An angle-dependent inverse-square term in three dimensions

(a) In polar coordinates in three dimensions, let K = −∇² + 16r² + V(θ)/r² with V = 1 − cos θ − 6 cos²θ (ħ²/2m = 1). Decide whether K is bounded below on states with L_z = 1, and if so enclose its lowest energy E₀ there.
(b) As in (a), with V = 3 − 6 cos θ − 6 cos²θ.

Bounds are rounded outwards (lower ones down, upper ones up). Gaps and percentages come from the rounded numbers as printed.

(a) Let Λ be the lowest level with L_z = 1 of the angular operator H = L² + V. The radial problem has Λ/r², so by Hardy's inequality K is bounded below in this sector if Λ > −1/4, and not if Λ < −1/4. Writing ψ = f(θ) sin θ e^(iϕ) turns H into −Δ + V on f, where Δf = f″ + 3f′ cot θ, with weight sin³θ, and V gains the constant 2. With c = cos θ ∈ [−1, 1] and the constant 2 included, V = −6c² − c + 3.

For real W(θ), integrating ‖f′ + Wf‖² by parts gives H = A†A + U, with A = d/dθ + W and U = V + div W − W², where div W = W′ + 3W cot θ. As A†A ≥ 0, Λ ≥ inf U, and a number lies under U if the difference can be written with no negative term. With W = (kc² + bc + a) sin θ, U = k²c⁶ + 2bkc⁵ + (2ak + b² − k²)c⁴ + (2ab − 2bk + 6k)c³ + (a² − 2ak − b² + 5b − 6)c² + (−2ab + 4a − 2k − 1)c − a² − b + 3, and inf U is largest near a = 0.366, b = 1.32 and k = −0.275. For W = (−c²/4 + 21c/16 + 3/8) sin θ,
  div W = −3c³/2 + 105c²/16 + 2c − 21/16 and W² = −c⁶/16 + 21c⁵/32 − 377c⁴/256 − 105c³/64 + 357c²/256 + 63c/64 + 9/64
  U = c⁶/16 − 21c⁵/32 + 377c⁴/256 + 9c³/64 − 213c²/256 + c/64 + 99/64
  U − 57/40 = (c + 1/2)²[(c − 7/12)²[(1 − c)(7/12 − c/16) + 157/192] + (19/6912 − c/864)] + 41/20480 ≥ 0
so Λ ≥ 57/40 = 1.425.

Take f = 1 + c/2 + c², so that f′ = (−2c − 1/2) sin θ. Averaging over the normalized measure, ⟨cⁿ⁺²⟩/⟨cⁿ⟩ = (n + 1)/(n + 5) and odd moments vanish, so ⟨c²⟩ = 1/5, ⟨c⁴⟩ = 3/35 and ⟨c⁶⟩ = 1/21. Then
  norm = ⟨c⁴ + c³ + 9c²/4 + c + 1⟩ = 3/35 + 9/20 + 1 = 43/28
  kinetic = ⟨−4c⁴ − 2c³ + 15c²/4 + 2c + 1/4⟩ = −12/35 + 3/4 + 1/4 = 23/35
  potential = ⟨−6c⁶ − 7c⁵ − 23c⁴/2 − 21c³/4 − c²/4 + 2c + 3⟩ = −2/7 − 69/70 − 1/20 + 3 = 47/28
and Λ ≤ (23/35 + 47/28)/(43/28) = 327/215 < 1.521.

So K is bounded below in this sector. Its Friedrichs extension has E₀ = 8(1 + √(Λ + 1/4)), which increases with Λ: E₀ ≥ 8(1 + √(67/40)) = 8 + 2√670/5 > 18.353 and E₀ ≤ 8(1 + √(1523/860)) = 8 + 4√327445/215 < 18.647.

So 18.353 ≤ E₀ ≤ 18.647, a gap of 1.6% of E₀ itself. Numerically (uncertified) E₀ ≈ 18.6102. On the same scale the lower bound misses it by 1.4%, and the upper by 0.20%.

(b) With c = cos θ ∈ [−1, 1] and the constant 2 included, V = −6c² − 6c + 5.

With W = (kc² + bc + a) sin θ, U = k²c⁶ + 2bkc⁵ + (2ak + b² − k²)c⁴ + (2ab − 2bk + 6k)c³ + (a² − 2ak − b² + 5b − 6)c² + (−2ab + 4a − 2k − 6)c − a² − b + 5, and inf U is largest near a = 1.73, b = 0.571 and k = −0.226. For W = (−11c²/50 + 57c/100 + 43/25) sin θ,
  div W = −33c³/25 + 57c²/20 + 183c/25 − 57/100 and W² = −121c⁶/2500 + 627c⁵/2500 + 4803c⁴/10000 − 5529c³/2500 − 33903c²/10000 + 2451c/1250 + 1849/625
  U = 121c⁶/2500 − 627c⁵/2500 − 4803c⁴/10000 + 2229c³/2500 + 2403c²/10000 − 801c/1250 + 3679/2500
  U − 32/25 = (c + 1)(1 − c)[(c − 1/2)²[(c + 1)(627/2500 − 121c/2500) + 3281/10000] + (27/400)(c − 5/6)²] ≥ 0
so Λ ≥ 32/25 = 1.28.

Take f = 1 + 2c + 2c², so that f′ = (−4c − 2) sin θ. Averaging over the normalized measure, ⟨cⁿ⁺²⟩/⟨cⁿ⟩ = (n + 1)/(n + 5) and odd moments vanish, so ⟨c²⟩ = 1/5, ⟨c⁴⟩ = 3/35 and ⟨c⁶⟩ = 1/21. Then
  norm = ⟨4c⁴ + 8c³ + 8c² + 4c + 1⟩ = 12/35 + 8/5 + 1 = 103/35
  kinetic = ⟨−16c⁴ − 16c³ + 12c² + 16c + 4⟩ = −48/35 + 12/5 + 4 = 176/35
  potential = ⟨−24c⁶ − 72c⁵ − 76c⁴ − 32c³ + 10c² + 14c + 5⟩ = −8/7 − 228/35 + 2 + 5 = −23/35
and Λ ≤ (176/35 − 23/35)/(103/35) = 153/103 < 1.49.

So K is bounded below in this sector. Its Friedrichs extension has E₀ = 8(1 + √(Λ + 1/4)), which increases with Λ: E₀ ≥ 8(1 + √(153/100)) = 8 + 12√17/5 > 17.89 and E₀ ≤ 8(1 + √(715/412)) = 8 + 4√73645/103 < 18.54.

So 17.89 ≤ E₀ ≤ 18.54, a gap of 3.6% of E₀ itself. Numerically (uncertified) E₀ ≈ 18.028. On the same scale the lower bound misses it by 0.77%, and the upper by 2.8%.